# Onsager's bound, improved by the squares of the random-phase approximation: one O–O σ bond and two lone pairs of performic acid with its O4–H6 bond stretched to 1.15 Å

Performic acid (CH₂O₃, SMILES O=COO, with its heavy atoms numbered from the left), with its O4–H6 bond stretched from 0.99 to 1.15 Å. Bond lengths in Å: O3–O4 1.40. We keep 6 electrons in 4 localized RHF/6-31G* orbitals, and freeze the other 26. Filled in the mean field: 1 = σ(O3–O4), 2 = sp(O4), 3 = p(O4). Empty: 4 = σ*(O3–O4).

H = Σ h_pq E_pq + ½ Σ (pq|rs) (E_pq E_rs − δ_qr E_ps), where E_pq = a†_p↑ a_q↑ + a†_p↓ a_q↓. It is defined by these rounded integrals, in units of 10 millihartree, with h_pq = h_qp and (pq|rs) = (qp|rs) = (rs|pq). Any others are zero.
h11 = −382, h22 = −425, h33 = −381, h44 = −317, h12 = −31, h14 = 62, h24 = 10
(11|11) = 76, (11|22) = 53, (11|33) = 56, (11|44) = 71, (22|22) = 90, (22|33) = 74, (22|44) = 60, (33|33) = 79, (33|44) = 60, (44|44) = 73
(12|12) = 4, (13|13) = 3, (14|14) = 22, (23|23) = 12, (24|24) = 7, (34|34) = 3
(11|12) = 4, (11|14) = 3, (11|24) = −7, (22|12) = 1, (22|14) = −18, (22|24) = 2, (33|12) = 3, (33|14) = −17, (33|24) = −1, (44|12) = 3, (44|14) = −1, (44|24) = −5
(12|14) = −2, (12|24) = −4, (13|23) = 2, (13|34) = −3, (14|24) = −1, (23|34) = −2

Proved bounds are rounded outwards, the gaps between them come from the printed numbers, and a number after “at most” is rounded up. Means, estimates and other approximate numbers below are rounded one at a time, so a list of them can miss its exact total in the last digit, and one that shows as zero may just be small. The bounds and gains that are used to compare choices come from unrounded coefficients, so a proof with rounded ones can differ from them. Choices that are combined are tuned again together, so their gains do not simply add.

The aim is to bound the lowest energy E of 6 electrons from below, by writing H as nonnegative operators plus a one-electron operator. Write E12 for E_pq with p = 1 and q = 2, n1 = E11, T12 = E12 + E21 and |A|² = A†A.

## The repulsion as a sum of squares

Measure the densities from their mean-field values: δn1 = n1 − 2, δn2 = n2 − 2, δn3 = n3 − 2 and δn4 = n4. Let X_pq be δn_p for p = q and T_pq for p < q, and W = ½ Σ (pq|rs) X_pq X_rs, summed over p ≤ q and r ≤ s. Then H − W = Σ h_pq E_pq + J − S. Here J is the mean field's Hartree potential less its Hartree energy, and S = ½ Σ (pr|rq) E_pq is the self-interaction:
J = −1222 + 370 n1 + 434 n2 + 418 n3 + 382 n4 + 16 T12 − 64 T14 − 12 T24
S = 52.5 n1 + 56.5 n2 + 48.5 n3 + 52.5 n4 + 3 T12 − 2.5 T14 − 3.5 T24

With exact Coulomb integrals W would be a sum of squares, but with these rounded ones, completing squares in the order δn1, δn2, δn3, δn4, T12, T13, T14, T23, T24, T34 gives the last of them the weight 0, where a positive one is wanted. A numerical search for a cheap repair leads us to add 0.25 T13² to W, and take it off again with T13² ≤ 8 − 2 n1 − 2 n3. This holds because T_pq² is at most 0, 1, 4, 1 and 0 when orbitals p and q hold 0, 1, 2, 3 and 4 electrons.

Completing the square in each X in turn (a Cholesky factorization) writes W as a sum of squares of Hermitian operators, whose weights are all positive: δn1 38, δn2 27, δn3 7.4, δn4 2.3, T12 1.8, T13 1.8, T14 5.2, T23 5.4, T24 1.1, T34 0.21. Dropping W, as Onsager did, leaves
H ≥ −1224 − 64 n1 − 47.5 n2 − 11 n3 + 12.5 n4 − 18 T12 + 0.5 T14 + 1.5 T24
A one-electron operator is least when the lowest eigenvectors of its matrix are filled with two electrons each. Its eigenvalues, rounded down, are −75.57, −35.97, −11 and 12.53, so E ≥ −1224 − 2·75.57 − 2·35.97 − 2·11 = −1469.08. Here and below, weights and slacks are shown rounded, but the weights' signs and the bounds on the eigenvalues were checked in exact arithmetic.

## A trial state

H is small enough to diagonalize numerically, so we use the ground state and its energy to choose a short trial state, allowing up to seven configurations and 26 determinants in all. For an upper bound, mix these configurations, where |↑↓22⟩ means a†_1↑ a†_2↓ a†_3↑ a†_3↓ a†_4↑ a†_4↓ acting on the vacuum, and so on:
φ1 = |2220⟩
φ2 = |0222⟩
φ3 = |2022⟩
φ4 = |↑↓22⟩ − |↓↑22⟩
φ5 = |↑22↓⟩ − |↓22↑⟩
The determinant |2220⟩ has the energy −2·382 − 2·425 − 2·381 + 76 + 90 + 79 + 4·53 + 4·56 + 4·74 − 2·4 − 2·3 − 2·12 = −1437. By the Slater–Condon rules, the lower triangle of ⟨φi|H + 1437|φj⟩ is
φ1: 0
φ2: 22, 165
φ3: 7, 4, 197
φ4: 2, −38, −32, 310
φ5: 4, −4, 8, −8, 202
Take ψ = 100 φ1 − 14 φ2 − 4 φ3 − 3 φ4 − 2 φ5. Then ⟨ψ|H + 1437|ψ⟩ = −34614 and ⟨ψ|ψ⟩ = 10238, so E ≤ −1437 − 34614/10238 ≤ −1440.38.

## Where the slack is

Dropping W treats every X as if it could stay at zero. But in |2220⟩ a transition density T_ia, from an orbital i to an emptier orbital a, has ⟨T_ia²⟩ = n_i − n_a, so the loss should be near ½ Σ (n_i − n_a)(ia|ia) = 22 + 7 + 3 = 32. The bounds are in fact about 28.70 apart, of which ⟨W⟩ in ψ is 25.61, and 3.08 is the one-electron operator's mean in ψ above its minimum. Making W positive costs 0.01.

## Squares that nearly vanish on the ground state

The de-excitation E_ia gives zero on the mean-field state, so a square built around it wastes little. With a little T_ia added, w E_ia + c T_ia = (w + c) E_ia + c E_ai has the form of an annihilation operator of the random-phase approximation. For any C = Σ c_pq X_pq and w > 0,
|w E_ia + C|²/w = w E_ai E_ia + ½ (T_ia C + C T_ia) + C²/w + ½ [E_ai − E_ia, C].
The two middle terms come out of W. The commutator is a one-electron operator, by [E_pq, E_rs] = δ_qr E_ps − δ_ps E_rq. The first term has to be paid for by the gap between the two orbitals' levels, which are the coefficients of n_i and n_a in the bound on H above. The operator E_ai E_ia is at most 2, and vanishes if a is empty or i is full, so for any split w = u + v with u, v ≥ 0,
2u (2 − n_i) + 2v n_a − w E_ai E_ia ≥ 0.
Subtracting this from H raises level i by 2u and lowers level a by 2v. For an estimate take C = c T_ia alone. It uses up the term ½ K T_ia² of W, where K = (ia|ia), when c + c²/w = K/2, and its commutator c (n_a − n_i) then gains c for each electron that i has more than a. The levels meet when 2w + 2c reaches their gap Δ, which gives c = KΔ/(2K + 2Δ).

| excitation i → a | K | Δ | c | w | estimated gain |
| --- | --- | --- | --- | --- | --- |
| 1 → 4 | 22 | 76.5 | 8.54 | 29.7 | 17.1 |
| 2 → 4 | 7 | 60 | 3.13 | 26.9 | 6.3 |
| 3 → 4 | 3 | 23.5 | 1.33 | 10.4 | 2.7 |

Excitations that share an orbital have to share its distance from the Fermi level, so begin with the best set that share none, leaving out any that gains under a tenth as much as the largest. That is 1 → 4 alone, for an estimated gain of 17.1. Once T_ia² is used up, W can stay positive only if its other terms with T_ia go too. So each further X_pq enters C with about (ia|pq)/(1 + 2c/w), less whatever any other squares already take of that coupling. Since all the levels have to fit around one Fermi level, we take w and its split into u and v from a numerical optimization of every coefficient, and then tune them to suit this rule for C.

For 1 → 4 take u = 23 and v = 0:
92 − 46 n1 − 23 E41E14 ≥ 0
|23 E14 + C14|²/23 ≥ 0, with C14 = 8.12 T14 + 1.8 δn1 − 10.5 δn2 − 10 δn3 − 0.6 δn4 − 1.2 T12 − 0.6 T24
½ [E41 − E14, C14] = −8.12 n1 + 8.12 n4 + 0.3 T12 + 1.2 T14 − 0.6 T24

Subtract all these nonnegative operators from H. An exact Cholesky factorization confirms that what remains of W is still a sum of squares. Its terms in the T_ia² are roughly
0.013 T14² + 3.5 T24² + 1.5 T34²
Dropping it leaves
H ≥ −1316 − 9.88 n1 − 47.5 n2 − 11 n3 + 4.38 n4 − 18.3 T12 − 0.7 T14 + 2.1 T24
Its eigenvalues, rounded down, are −54.99, −11, −2.74 and 4.71, so E ≥ −1316 − 2·54.99 − 2·11 − 2·2.74 = −1453.46.

The lower bound is at most 13.08 below the upper bound. Evaluating each nonnegative part in ψ shows where that slack lies.

| part | slack |
| --- | --- |
| the bound on E41E14 | 0.92 |
| the square for 1 → 4 | 1.33 |
| making W positive | 0.01 |
| what remains of W | 9.63 |
| the one-electron part | 1.19 |

## What to add next

- A square for another excitation takes its exchange integral out of W, but competes for the same gaps.
- The bound on E_ai E_ia is loose when both electrons have moved from i to a. Squares of pair operators can put that slack to use. A plain square leaves a loss of K − 2c = K²/(K + Δ), which is roughly twice the pair's true correlation energy, so they should win back about half of that.
- Any sum q of the δn is an integer, so q(q + 1) ≥ 0 and q(q − 1) ≥ 0. Subtracting a multiple of the first spends some of W to lower those orbitals' levels, and of the second to raise them, which can leave more room for u and v.
- A leftover term in T_ia lets the one-electron part mix i and a without paying any repulsion. Centring the squares on another density adds that density's potential, which can cancel the term.

With every coefficient optimized numerically, the inequalities used so far would give about −1453.27. The table has a selection of candidates. The last column is how much each candidate would add to that, optimized in the same way (computed, not proved).

| candidate | evidence | gain |
| --- | --- | --- |
| a square for 2 → 4 | what remains of W's T24² term is 6.3 in ψ, and level 4 is now 51.9 above level 2 | 5.80 |
| a square for 3 → 4 | what remains of W's T34² term is 2.9 in ψ, and level 4 is now 15.4 above level 3 | 2.93 |
| pair squares for 1 → 4 | ½ K²/(K + Δ) ≈ 2.46 | 1.75 |
| a downward shift of levels 1 and 4 | now at −9.9 and 4.4 | 0.00 |
| an upward shift of levels 1 and 4 | now at −9.9 and 4.4 | 0.15 |
| new centres | T24 has the coefficient 2.1, and level 4 is now 51.9 above level 2 | 0.90 |

Go through the best candidates in order of gain, keeping each that still adds enough to those already kept, up to three now and two more in a second and last round. What counts as enough is set afresh in each round, from its best gain and the distance to the upper bound. Take a square for 2 → 4, a square for 3 → 4 and pair squares for 1 → 4, for a bound of about −1443.38.

After that the others would add: a downward shift of levels 1 and 4, 0.00; an upward shift of levels 1 and 4, 0.34; new centres, 0.30.

Take an upward shift of levels 1 and 4 as well, for a bound of about −1443.04.

## The improved proof

Start again from Onsager's form of H, with new weights and with operators D in place of the C. The weights are found as before, and the D follow the same rule as the C. With that rule and the rounding, the proof can fall short of the optimized bound.

With the pair operator P_p = a_p↓ a_p↑, the bound on E_ai E_ia still holds after subtracting 2u |P_i†|² + 2v |P_a|². Put in their place 2u |P_i† + t P_a†|² + 2v |P_a + t P_i|², which nearly vanish if −t is near the amplitude for moving the pair from i to a. Since 2 (P_a†P_i + P_i†P_a) = T_ia² − 2 E_ai E_ia + n_a − n_i, 2|P_i|² ≤ n_i and 2|P_a†|² ≤ 2 − n_a, that gives
2u (2 − n_i) + 2v n_a + ½ s (T_ia² + n_a − n_i) + u t² (2 − n_a) + v t² n_i − w E_ai E_ia ≥ 0,
where s = 2 (u + v) t and w = u + v + s. We round u t² and v t² up.

For 1 → 4 take u = 20, v = 0 and s = 7.7, so that t ≈ 0.19:
81.5 − 43.85 n1 + 3.1 n4 + 3.85 T14² − 27.7 E41E14 ≥ 0
|27.7 E14 + D14|²/27.7 ≥ 0, with D14 = 5.87 T14 + 2 δn1 − 12.6 δn2 − 11.9 δn3 − 0.8 δn4 − 1.5 T12 − 0.49 T24
½ [E41 − E14, D14] = −5.87 n1 + 5.87 n4 + 0.245 T12 + 1.4 T14 − 0.75 T24

For 2 → 4 take u = 11 and v = 0:
44 − 22 n2 − 11 E42E24 ≥ 0
|11 E24 + D24|²/11 ≥ 0, with D24 = 2.77 T24 − 4.6 δn1 + δn2 − 0.9 δn3 − 3.3 δn4 − 2.7 T12 − 0.2 T14
½ [E42 − E24, D24] = −2.77 n2 + 2.77 n4 + 0.1 T12 − 1.35 T14 + 2.15 T24

For 3 → 4 take u = 9.4 and v = 0:
37.6 − 18.8 n3 − 9.4 E43E34 ≥ 0
|9.4 E34 + D34|²/9.4 ≥ 0, with D34 = 1.31 T34 − 2.3 T13 − 1.6 T23
½ [E43 − E34, D34] = −1.31 n3 + 1.31 n4 − 1.15 T14 − 0.8 T24

To shift the levels take
9.4(δn1 + δn4)(δn1 + δn4 − 1) ≥ 0

Subtract all these nonnegative operators from H. An exact Cholesky factorization confirms that what remains of W is still a sum of squares. Its terms in the T_ia² are roughly
0.032 T14² + 0.024 T24² + 0.0074 T34²
Dropping it leaves
H ≥ −1405.9 − 4.88 n1 − 22.73 n2 + 9.11 n3 + 8.85 n4 − 18.345 T12 + 1.6 T14 + 0.9 T24
Its eigenvalues, rounded down, are −34.27, 6.3, 9.11 and 9.2, so E ≥ −1405.9 − 2·34.27 + 2·6.3 + 2·9.11 = −1443.62.

The lower bound is at most 3.24 below the upper bound. Evaluating each nonnegative part in ψ shows where that slack lies.

| part | slack |
| --- | --- |
| the bound on E41E14 | 0.16 |
| the square for 1 → 4 | 0.23 |
| the bound on E42E24 | 0.05 |
| the square for 2 → 4 | 0.93 |
| the bound on E43E34 | 0.00 |
| the square for 3 → 4 | 0.35 |
| 9.4(δn1 + δn4)(δn1 + δn4 − 1) | 0.03 |
| making W positive | 0.01 |
| what remains of W | 0.54 |
| the one-electron part | 0.94 |

## Result

So −1443.62 ≤ E ≤ −1440.38 is proved for this Hamiltonian. The window is 3.24 wide (about 32 millihartree), against the 3.38 by which the upper bound lies below the mean-field determinant. Diagonalizing in floating point gives E ≈ −1440.43, which isn't part of the proof.

# The same method for one O–O σ bond and two lone pairs of performic acid with its O4–H6 bond stretched to 2.00 Å

Performic acid (CH₂O₃, SMILES O=COO, with its heavy atoms numbered from the left), with its O4–H6 bond stretched from 0.99 to 2.00 Å. Bond lengths in Å: O3–O4 1.40. We keep 6 electrons in 4 localized RHF/6-31G* orbitals, and freeze the other 26. Filled in the mean field: 1 = σ(O3–O4), 2 = s(O4), 3 = p(O4). Empty: 4 = σ*(O3–O4).

H = Σ h_pq E_pq + ½ Σ (pq|rs) (E_pq E_rs − δ_qr E_ps), where E_pq = a†_p↑ a_q↑ + a†_p↓ a_q↓. It is defined by these rounded integrals, in units of 10 millihartree, with h_pq = h_qp and (pq|rs) = (qp|rs) = (rs|pq). Any others are zero.
h11 = −374, h22 = −423, h33 = −368, h44 = −319, h12 = −35, h14 = 56, h24 = 11
(11|11) = 79, (11|22) = 51, (11|33) = 54, (11|44) = 71, (22|22) = 84, (22|33) = 75, (22|44) = 63, (33|33) = 78, (33|44) = 62, (44|44) = 73
(12|12) = 4, (13|13) = 2, (14|14) = 21, (23|23) = 14, (24|24) = 8, (34|34) = 3
(11|12) = 5, (11|14) = 6, (11|24) = −9, (22|14) = −18, (22|24) = 4, (33|12) = 3, (33|14) = −17, (33|24) = −1, (44|12) = 3, (44|14) = −4, (44|24) = −6
(12|14) = −3, (12|24) = −5, (13|23) = 3, (13|34) = −3, (14|24) = −1, (23|34) = −2

The aim is to bound the lowest energy E of 6 electrons from below, by writing H as nonnegative operators plus a one-electron operator.

## The repulsion as a sum of squares

Measure the densities from their mean-field values: δn1 = n1 − 2, δn2 = n2 − 2, δn3 = n3 − 2 and δn4 = n4. Then H − W = Σ h_pq E_pq + J − S.
J = −1202 + 368 n1 + 420 n2 + 414 n3 + 392 n4 + 16 T12 − 58 T14 − 12 T24
S = 53 n1 + 55 n2 + 48.5 n3 + 52.5 n4 + 3.5 T12 − 3 T14 − 3.5 T24

With exact Coulomb integrals W would be a sum of squares, but with these rounded ones, completing squares in the order δn1, δn2, δn3, δn4, T12, T13, T14, T23, T24 gives the last of them the weight −1.3. A numerical search for a cheap repair leads us to add 0.5 T12² + 0.75 T13² to W, and take it off again with T12² ≤ 8 − 2 n1 − 2 n2 and T13² ≤ 8 − 2 n1 − 2 n3. These hold because T_pq² is at most 0, 1, 4, 1 and 0 when orbitals p and q hold 0, 1, 2, 3 and 4 electrons.

Completing the square in each X in turn (a Cholesky factorization) writes W as a sum of squares of Hermitian operators, whose weights are all positive: δn1 40, δn2 26, δn3 4.8, δn4 1.7, T12 2.0, T13 1.8, T14 2.0, T23 5.7, T24 0.29, T34 0.20. Dropping W, as Onsager did, leaves
H ≥ −1212 − 56.5 n1 − 57 n2 − n3 + 20.5 n4 − 22.5 T12 + T14 + 2.5 T24
Its eigenvalues, rounded down, are −79.32, −34.27, −1 and 20.58, so E ≥ −1212 − 2·79.32 − 2·34.27 − 2·1 = −1441.18.

## A trial state

H is small enough to diagonalize numerically, so we use the ground state and its energy to choose a short trial state, allowing up to seven configurations and 26 determinants in all. For an upper bound, mix these configurations, where |↑↓22⟩ means a†_1↑ a†_2↓ a†_3↑ a†_3↓ a†_4↑ a†_4↓ acting on the vacuum, and so on:
φ1 = |2220⟩
φ2 = |0222⟩
φ3 = |2022⟩
φ4 = |↑↓22⟩ − |↓↑22⟩
φ5 = |2202⟩
The determinant |2220⟩ has the energy −2·374 − 2·423 − 2·368 + 79 + 84 + 78 + 4·51 + 4·54 + 4·75 − 2·4 − 2·2 − 2·14 = −1409. By the Slater–Condon rules, the lower triangle of ⟨φi|H + 1409|φj⟩ is
φ1: 0
φ2: 21, 174
φ3: 8, 4, 213
φ4: 2, −50, −40, 334
φ5: 3, 2, 14, −6, 87
Take ψ = 100 φ1 − 13 φ2 − 4 φ3 − 3 φ4 − 3 φ5. Then ⟨ψ|H + 1409|ψ⟩ = −31457 and ⟨ψ|ψ⟩ = 10212, so E ≤ −1409 − 31457/10212 ≤ −1412.08.

## Where the slack is

Dropping W treats every X as if it could stay at zero. But in |2220⟩ a transition density T_ia, from an orbital i to an emptier orbital a, has ⟨T_ia²⟩ = n_i − n_a, so the loss should be near ½ Σ (n_i − n_a)(ia|ia) = 21 + 8 + 3 = 32. The bounds are in fact about 29.10 apart, of which ⟨W⟩ in ψ is 26.24, and 2.83 is the one-electron operator's mean in ψ above its minimum. Making W positive costs 0.02. Rounding accounts for the remaining 0.01.

## Squares that nearly vanish on the ground state

| excitation i → a | K | Δ | c | w | estimated gain |
| --- | --- | --- | --- | --- | --- |
| 1 → 4 | 21 | 77 | 8.25 | 30.3 | 16.5 |
| 2 → 4 | 8 | 77.5 | 3.63 | 35.1 | 7.3 |
| 3 → 4 | 3 | 21.5 | 1.32 | 9.4 | 2.6 |

Excitations that share an orbital have to share its distance from the Fermi level, so begin with the best set that share none, leaving out any that gains under a tenth as much as the largest. That is 1 → 4 alone, for an estimated gain of 16.5. Once T_ia² is used up, W can stay positive only if its other terms with T_ia go too. So each further X_pq enters C with about (ia|pq)/(1 + 2c/w), less whatever any other squares already take of that coupling.

For 1 → 4 take u = 19 and v = 0:
76 − 38 n1 − 19 E41E14 ≥ 0
|19 E14 + C14|²/19 ≥ 0, with C14 = 7.51 T14 + 3.3 δn1 − 10 δn2 − 9.5 δn3 − 2.2 δn4 − 1.7 T12 − 0.6 T24
½ [E41 − E14, C14] = −7.51 n1 + 7.51 n4 + 0.3 T12 + 2.75 T14 − 0.85 T24

Subtract all these nonnegative operators from H. An exact Cholesky factorization confirms that what remains of W is still a sum of squares. Its terms in the T_ia² are roughly
0.022 T14² + 4.0 T24² + 1.5 T34²
Dropping it leaves
H ≥ −1288 − 10.99 n1 − 57 n2 − n3 + 12.99 n4 − 22.8 T12 − 1.75 T14 + 3.35 T24
Its eigenvalues, rounded down, are −66.46, −2.16, −1 and 13.61, so E ≥ −1288 − 2·66.46 − 2·2.16 − 2·1 = −1427.24.

The lower bound is at most 15.16 below the upper bound.

| part | slack |
| --- | --- |
| the bound on E41E14 | 0.66 |
| the square for 1 → 4 | 1.84 |
| making W positive | 0.02 |
| what remains of W | 10.62 |
| the one-electron part | 2.01 |
| rounding of the total and of the rows above | 0.01 |

## What to add next

With every coefficient optimized numerically, the inequalities used so far would give about −1427.13. The table has a selection of candidates. The last column is how much each candidate would add to that, optimized in the same way (computed, not proved).

| candidate | evidence | gain |
| --- | --- | --- |
| a square for 2 → 4 | what remains of W's T24² term is 7.2 in ψ, and level 4 is now 70.0 above level 2 | 8.10 |
| a square for 3 → 4 | what remains of W's T34² term is 2.8 in ψ, and level 4 is now 14.0 above level 3 | 2.88 |
| pair squares for 1 → 4 | ½ K²/(K + Δ) ≈ 2.25 | 1.48 |
| an upward shift of levels 1 and 4 | now at −11.0 and 13.0 | 0.08 |
| a downward shift of level 3 | now at −1.0 | 0.00 |
| new centres | T24 has the coefficient 3.4, and level 4 is now 70.0 above level 2 | 1.91 |

Take a square for 2 → 4 and a square for 3 → 4, for a bound of about −1416.89. We also tried new centres on top of the two taken, but the gain was only 0.14.

After that the others would add: pair squares for 1 → 4, 1.87; an upward shift of levels 1 and 4, 0.37; a downward shift of level 3, 0.13; new centres, 0.14.

Take pair squares for 1 → 4 as well, for a bound of about −1415.02.

## The improved proof

Start again from Onsager's form of H, with new weights and with operators D in place of the C.

For 1 → 4 take u = 18, v = 0 and s = 6.1, so that t ≈ 0.17:
73.04 − 39.05 n1 + 2.53 n4 + 3.05 T14² − 24.1 E41E14 ≥ 0
|24.1 E14 + D14|²/24.1 ≥ 0, with D14 = 5.96 T14 + 3.9 δn1 − 12 δn2 − 11.4 δn3 − 2.8 δn4 − 2.1 T12 − 0.41 T24
½ [E41 − E14, D14] = −5.96 n1 + 5.96 n4 + 0.205 T12 + 3.35 T14 − 1.05 T24

For 2 → 4 take u = 16 and v = 0:
64 − 32 n2 − 16 E42E24 ≥ 0
|16 E24 + D24|²/16 ≥ 0, with D24 = 3.3 T24 − 6.3 δn1 + 2.5 δn2 − δn3 − 4.3 δn4 − 3.6 T12 − 0.27 T14
½ [E42 − E24, D24] = −3.3 n2 + 3.3 n4 + 0.135 T12 − 1.8 T14 + 3.4 T24

For 3 → 4 take u = 3.7 and v = 0:
14.8 − 7.4 n3 − 3.7 E43E34 ≥ 0
|3.7 E34 + D34|²/3.7 ≥ 0, with D34 = 1.14 T34 − 1.9 T13 − 1.2 T23
½ [E43 − E34, D34] = −1.14 n3 + 1.14 n4 − 0.95 T14 − 0.6 T24

Subtract all these nonnegative operators from H. An exact Cholesky factorization confirms that what remains of W is still a sum of squares. Its terms in the T_ia² are roughly
0.012 T14² + 0.012 T24² + 0.0088 T34²
Dropping it leaves
H ≥ −1363.84 − 11.49 n1 − 21.7 n2 + 7.54 n3 + 7.57 n4 − 22.84 T12 + 0.4 T14 + 0.75 T24
Its eigenvalues, rounded down, are −40.02, 6.77, 7.54 and 7.61, so E ≥ −1363.84 − 2·40.02 + 2·6.77 + 2·7.54 = −1415.26.

The lower bound is at most 3.18 below the upper bound.

| part | slack |
| --- | --- |
| the bound on E41E14 | 0.09 |
| the square for 1 → 4 | 0.53 |
| the bound on E42E24 | 0.08 |
| the square for 2 → 4 | 0.91 |
| the bound on E43E34 | 0.01 |
| the square for 3 → 4 | 0.56 |
| making W positive | 0.02 |
| what remains of W | 0.51 |
| the one-electron part | 0.47 |

## Result

So −1415.26 ≤ E ≤ −1412.08 is proved for this Hamiltonian. The window is 3.18 wide (about 32 millihartree), against the 3.08 by which the upper bound lies below the mean-field determinant. Diagonalizing in floating point gives E ≈ −1412.11, which isn't part of the proof.

# The same method for one O–O σ bond and two lone pairs of performic acid with its O4–H6 bond stretched to 2.45 Å

Performic acid (CH₂O₃, SMILES O=COO, with its heavy atoms numbered from the left), with its O4–H6 bond stretched from 0.99 to 2.45 Å. Bond lengths in Å: O3–O4 1.40. We keep 6 electrons in 4 localized RHF/6-31G* orbitals, and freeze the other 26. Filled in the mean field: 1 = σ(O3–O4), 2 = s(O4), 3 = p(O4). Empty: 4 = σ*(O3–O4).

H = Σ h_pq E_pq + ½ Σ (pq|rs) (E_pq E_rs − δ_qr E_ps), where E_pq = a†_p↑ a_q↑ + a†_p↓ a_q↓. It is defined by these rounded integrals, in units of 5 millihartree, with h_pq = h_qp and (pq|rs) = (qp|rs) = (rs|pq). Any others are zero.
h11 = −743, h22 = −834, h33 = −720, h44 = −636, h12 = −71, h14 = 106, h24 = 24
(11|11) = 160, (11|22) = 101, (11|33) = 106, (11|44) = 141, (22|22) = 163, (22|33) = 149, (22|44) = 127, (33|33) = 155, (33|44) = 126, (44|44) = 147
(12|12) = 7, (13|13) = 5, (14|14) = 42, (23|23) = 29, (24|24) = 18, (34|34) = 6
(11|12) = 9, (11|14) = 14, (11|24) = −19, (22|12) = −1, (22|14) = −35, (22|24) = 10, (33|12) = 6, (33|14) = −32, (33|24) = −3, (44|12) = 7, (44|14) = −9, (44|24) = −11
(12|14) = −5, (12|24) = −10, (13|23) = 5, (13|34) = −5, (14|24) = −2, (23|34) = −5

The aim is to bound the lowest energy E of 6 electrons from below, by writing H as nonnegative operators plus a one-electron operator.

## The repulsion as a sum of squares

Measure the densities from their mean-field values: δn1 = n1 − 2, δn2 = n2 − 2, δn3 = n3 − 2 and δn4 = n4. Then H − W = Σ h_pq E_pq + J − S.
J = −2380 + 734 n1 + 826 n2 + 820 n3 + 788 n4 + 28 T12 − 106 T14 − 24 T24
S = 107 n1 + 108.5 n2 + 97.5 n3 + 106.5 n4 + 5.5 T12 − 5 T14 − 5.5 T24

Completing the square in each X in turn (a Cholesky factorization) writes W as a sum of squares of Hermitian operators, whose weights are all positive: δn1 80, δn2 50, δn3 8.4, δn4 4.1, T12 2.0, T13 2.5, T14 3.7, T23 12, T24 0.59, T34 0.50. Dropping W, as Onsager did, leaves
H ≥ −2380 − 116 n1 − 116.5 n2 + 2.5 n3 + 45.5 n4 − 48.5 T12 + 5 T14 + 5.5 T24
Its eigenvalues, rounded down, are −165.02, −67.76, 2.5 and 45.76, so E ≥ −2380 − 2·165.02 − 2·67.76 + 2·2.5 = −2840.56.

## A trial state

H is small enough to diagonalize numerically, so we use the ground state and its energy to choose a short trial state, allowing up to seven configurations and 26 determinants in all. For an upper bound, mix these configurations, where |↑↓22⟩ means a†_1↑ a†_2↓ a†_3↑ a†_3↓ a†_4↑ a†_4↓ acting on the vacuum, and so on:
φ1 = |2220⟩
φ2 = |0222⟩
φ3 = |2022⟩
φ4 = |↑↓22⟩ − |↓↑22⟩
φ5 = |↑22↓⟩ − |↓22↑⟩
The determinant |2220⟩ has the energy −2·743 − 2·834 − 2·720 + 160 + 163 + 155 + 4·101 + 4·106 + 4·149 − 2·7 − 2·5 − 2·29 = −2774. By the Slater–Condon rules, the lower triangle of ⟨φi|H + 2774|φj⟩ is
φ1: 0
φ2: 42, 361
φ3: 18, 7, 424
φ4: 4, −98, −78, 678
φ5: 2, −44, 20, −26, 420
Take ψ = 100 φ1 − 12 φ2 − 4 φ3 − 3 φ4 − 2 φ5. Then ⟨ψ|H + 2774|ψ⟩ = −62210 and ⟨ψ|ψ⟩ = 10186, so E ≤ −2774 − 62210/10186 ≤ −2780.10.

## Where the slack is

Dropping W treats every X as if it could stay at zero. But in |2220⟩ a transition density T_ia, from an orbital i to an emptier orbital a, has ⟨T_ia²⟩ = n_i − n_a, so the loss should be near ½ Σ (n_i − n_a)(ia|ia) = 42 + 18 + 6 = 66. The bounds are in fact about 60.46 apart, of which ⟨W⟩ in ψ is 55.39, and 5.06 is the one-electron operator's mean in ψ above its minimum. Rounding accounts for the remaining 0.01.

## Squares that nearly vanish on the ground state

| excitation i → a | K | Δ | c | w | estimated gain |
| --- | --- | --- | --- | --- | --- |
| 1 → 4 | 42 | 161.5 | 16.67 | 64.1 | 33.3 |
| 2 → 4 | 18 | 162 | 8.1 | 72.9 | 16.2 |
| 3 → 4 | 6 | 43 | 2.63 | 18.9 | 5.3 |

Excitations that share an orbital have to share its distance from the Fermi level, so begin with the best set that share none, leaving out any that gains under a tenth as much as the largest. That is 1 → 4 alone, for an estimated gain of 33.3. Once T_ia² is used up, W can stay positive only if its other terms with T_ia go too. So each further X_pq enters C with about (ia|pq)/(1 + 2c/w), less whatever any other squares already take of that coupling.

For 1 → 4 take u = 45 and v = 0:
180 − 90 n1 − 45 E41E14 ≥ 0
|45 E14 + C14|²/45 ≥ 0, with C14 = 15.59 T14 + 8.3 δn1 − 20.7 δn2 − 18.9 δn3 − 5.3 δn4 − 3 T12 − 1.2 T24
½ [E41 − E14, C14] = −15.59 n1 + 15.59 n4 + 0.6 T12 + 6.8 T14 − 1.5 T24

Subtract all these nonnegative operators from H. An exact Cholesky factorization confirms that what remains of W is still a sum of squares. Its terms in the T_ia² are roughly
0.0089 T14² + 9.0 T24² + 3.0 T34²
Dropping it leaves
H ≥ −2560 − 10.41 n1 − 116.5 n2 + 2.5 n3 + 29.91 n4 − 49.1 T12 − 1.8 T14 + 7 T24
Its eigenvalues, rounded down, are −135.95, 2.5, 8.01 and 30.92, so E ≥ −2560 − 2·135.95 + 2·2.5 + 2·8.01 = −2810.88.

The lower bound is at most 30.78 below the upper bound.

| part | slack |
| --- | --- |
| the bound on E41E14 | 1.35 |
| the square for 1 → 4 | 3.54 |
| what remains of W | 22.67 |
| the one-electron part | 3.20 |
| rounding of the total and of the rows above | 0.02 |

## What to add next

With every coefficient optimized numerically, the inequalities used so far would give about −2810.58. The table has a selection of candidates. The last column is how much each candidate would add to that, optimized in the same way (computed, not proved).

| candidate | evidence | gain |
| --- | --- | --- |
| a square for 2 → 4 | what remains of W's T24² term is 16.3 in ψ, and level 4 is now 146.4 above level 2 | 15.84 |
| a square for 3 → 4 | what remains of W's T34² term is 5.9 in ψ, and level 4 is now 27.4 above level 3 | 5.31 |
| pair squares for 1 → 4 | ½ K²/(K + Δ) ≈ 4.33 | 2.83 |
| an upward shift of levels 1 and 4 | now at −10.4 and 29.9 | 0.17 |
| a downward shift of level 3 | now at 2.5 | 0.00 |
| new centres | T24 has the coefficient 7.0, and level 4 is now 146.4 above level 2 | 2.58 |

Take a square for 2 → 4 and a square for 3 → 4, for a bound of about −2790.73.

After that the others would add: pair squares for 1 → 4, 4.22; an upward shift of levels 1 and 4, 0.47; a downward shift of level 3, 0.18; new centres, 0.86.

Take pair squares for 1 → 4 as well, for a bound of about −2786.51.

## The improved proof

Start again from Onsager's form of H, with new weights and with operators D in place of the C.

For 1 → 4 take u = 40, v = 0 and s = 16, so that t ≈ 0.20:
163.2 − 88 n1 + 6.4 n4 + 8 T14² − 56 E41E14 ≥ 0
|56 E14 + D14|²/56 ≥ 0, with D14 = 10.87 T14 + 9.8 δn1 − 25.1 δn2 − 23.1 δn3 − 6.7 δn4 − 3.8 T12 − 0.92 T24
½ [E41 − E14, D14] = −10.87 n1 + 10.87 n4 + 0.46 T12 + 8.25 T14 − 1.9 T24

For 2 → 4 take u = 29 and v = 0:
116 − 58 n2 − 29 E42E24 ≥ 0
|29 E24 + D24|²/29 ≥ 0, with D24 = 7.19 T24 − 12.5 δn1 + 6.1 δn2 − 2.5 δn3 − 7.5 δn4 − 6.8 T12 − 0.48 T14
½ [E42 − E24, D24] = −7.19 n2 + 7.19 n4 + 0.24 T12 − 3.4 T14 + 6.8 T24

For 3 → 4 take u = 7 and v = 0:
28 − 14 n3 − 7 E43E34 ≥ 0
|7 E34 + D34|²/7 ≥ 0, with D34 = 2.26 T34 − 3 T13 − 3 T23
½ [E43 − E34, D34] = −2.26 n3 + 2.26 n4 − 1.5 T14 − 1.5 T24

Subtract all these nonnegative operators from H. An exact Cholesky factorization confirms that what remains of W is still a sum of squares. Its terms in the T_ia² are roughly
0.012 T14² + 0.012 T24² + 0.010 T34²
Dropping it leaves
H ≥ −2687.2 − 17.13 n1 − 51.31 n2 + 18.76 n3 + 18.78 n4 − 49.2 T12 + 1.65 T14 + 2.1 T24
Its eigenvalues, rounded down, are −86.38, 17.84, 18.76 and 18.86, so E ≥ −2687.2 − 2·86.38 + 2·17.84 + 2·18.76 = −2786.76.

The lower bound is at most 6.66 below the upper bound.

| part | slack |
| --- | --- |
| the bound on E41E14 | 0.57 |
| the square for 1 → 4 | 0.80 |
| the bound on E42E24 | 0.14 |
| the square for 2 → 4 | 2.38 |
| the bound on E43E34 | 0.00 |
| the square for 3 → 4 | 1.39 |
| what remains of W | 0.76 |
| the one-electron part | 0.60 |
| rounding of the total and of the rows above | 0.02 |

## Result

So −2786.76 ≤ E ≤ −2780.10 is proved for this Hamiltonian. The window is 6.66 wide (about 33 millihartree), against the 6.1 by which the upper bound lies below the mean-field determinant. Diagonalizing in floating point gives E ≈ −2780.23, which isn't part of the proof.